Partition function of an Ising spin glass on the Chvátal graph

Spins σ = ±1 on sites a to l have H = −ΣJσσ′ over 24 bonds.
J = 1: hi, ik, jl
J = −1: bc, bf, dj, ef, ei
J = 2: ab, aj, cd, cg, ci, de, dh, fl, jk
J = −2: ae, ag, bh, fk, gk, gl, hl
Bound ln Z at kT = 4.

Bounds are rounded outwards (lower ones down, upper ones up), and the gaps between them come from the printed numbers.

As a trial state, keep only the tree ab, ae, ag, aj, bh, cd, ci, dh, fk, gl, jk. Correlations multiply along it, with t₁ = tanh(1/4) = 0.2449 and t₂ = tanh(1/2) = 0.4621, so the other bonds' J⟨σσ⟩ are: bc via hd, t₂³; bf via ajk, t₂⁴; cg via dhba, 2t₂⁵; de via hba, 2t₂⁴; dj via hba, t₂⁴; ef via ajk, −t₂⁴; ei via abhdc, −t₂⁶; fl via kjag, −2t₂⁵; gk via aj, 2t₂³; hi via dc, t₂³; hl via bag, 2t₂⁴; ik via cdhbaj, −t₂⁷; jl via ag, t₂³. Gibbs–Bogoliubov adds (5t₂³ + 5t₂⁴ − t₂⁶ − t₂⁷)/T to 12 ln 2 + 11 ln cosh(1/2), so ln Z ≥ 9.815. Retuning the tree's correlations gives 10.093, with bh moving most, to −0.92.

If a random tree contains each bond with probability ρ, then H is the mean of tree models with couplings J/ρ, and convexity bounds ln Z from above. With the three trees
ae, aj, bh, cd, cg, dj, ei, fl, gl, hl, ik
ae, ag, bc, bf, de, dh, ef, gk, hi, jk, jl
ab, ag, aj, bh, cg, ci, de, dh, fk, gk, hl
equally likely, ln Z ≤ 12 ln 2 + (7/3) ln cosh(3/2) + (26/3) ln cosh(3/4) ≤ 12.553. Weighting all spanning trees by Π|J| makes ρ = |J| times the effective resistance: it runs from about 0.31 on jl to about 0.55 on ci. The unrounded values give 12.379.

Any n sites can hold Σρ ≤ n − 1, and within that limit the best ρ evens out |J|/ρ. The densest part is the whole graph, with Σ|J| = 40 for eleven tree bonds. So ln Z ≤ 12 ln 2 + 11 ln cosh(10/11) ≤ 12.348, whatever the signs.

Splitting Z by the relative signs of some spins merges them into one, which feels the sum of their fields. Each line bounds one branch's ln Z with its own best ρ, after any constant ΣJσσ′/T among the merged spins.
k = l: field −4g − 2h + i + 3j; 11 ln 2 + ln cosh(1) + 8 ln cosh(15/16) + ln cosh(1/2) ≤ 11.2748
k = −l: field −4f + 2h + i + j; 11 ln 2 + ln cosh(1) + 9 ln cosh(5/6) ≤ 10.8772
k = l = d: field 2c + 2e − 4g + i + 2j; 10 ln 2 + 2 ln cosh(1) + 4 ln cosh(7/8) + 2 ln cosh(3/4) + ln cosh(1/2) ≤ 9.804
k = l = −d: field −2c − 2e − 4g − 4h + i + 4j; 10 ln 2 + 8 ln cosh(17/16) + ln cosh(1/2) ≤ 10.909
k = −l = d: field 2c + 2e − 4f + 4h + i; 10 ln 2 + 2 ln cosh(1) + 6 ln cosh(11/12) + ln cosh(1/2) ≤ 10.151
k = −l = −d: field −2c − 2e − 4f + i + 2j; 10 ln 2 + ln cosh(1) + 7 ln cosh(23/28) + ln cosh(3/4) ≤ 9.760
The table sums Z over these branches and those of further splits, giving each its own retuned tree for the lower bound. The spins are picked greedily for the upper bound, in an untimed search. Gaps are relative to ln Z − 12 ln 2, which by enumeration is 2.348.
spins merged | ln Z ≥ | ln Z ≤ | gap | time
kl | 10.326 | 11.789 | 62% | 0.1 s
kld | 10.456 | 11.659 | 51% | 0.2 s
kldi | 10.512 | 11.197 | 29% | 0.4 s
kldia | 10.606 | 11.118 | 22% | 0.5 s
kldiab | 10.638 | 10.876 | 10% | 0.8 s
kldiabc | 10.652 | 10.769 | 5.0% | 1 s
kldiabce | 10.665 | 10.666 | 0.043% | 0.2 s

Of 17 rings of 4 bonds, abfe, bflh, cdei, cgki, deih, efki, fkgl and fkjl are frustrated; of 44 rings of 5 bonds, 18 are frustrated. Enumeration gives the levels −30 (×4), −28 (×6), −26 (×2), −24 (×4), … and ln Z = 10.666. Bethe's choice ρ = 1 gives 10.487, which the bounds already show to be too low. At other temperatures, without branching, ln Z is bounded as follows.
T | tree ≥ | exact | reweighted ≤
16 | 8.40 | 8.46 | 8.60
8 | 8.67 | 8.88 | 9.42
2 | 16.78 | 16.98 | 20.98
1 | 31.51 | 31.58 | 40.71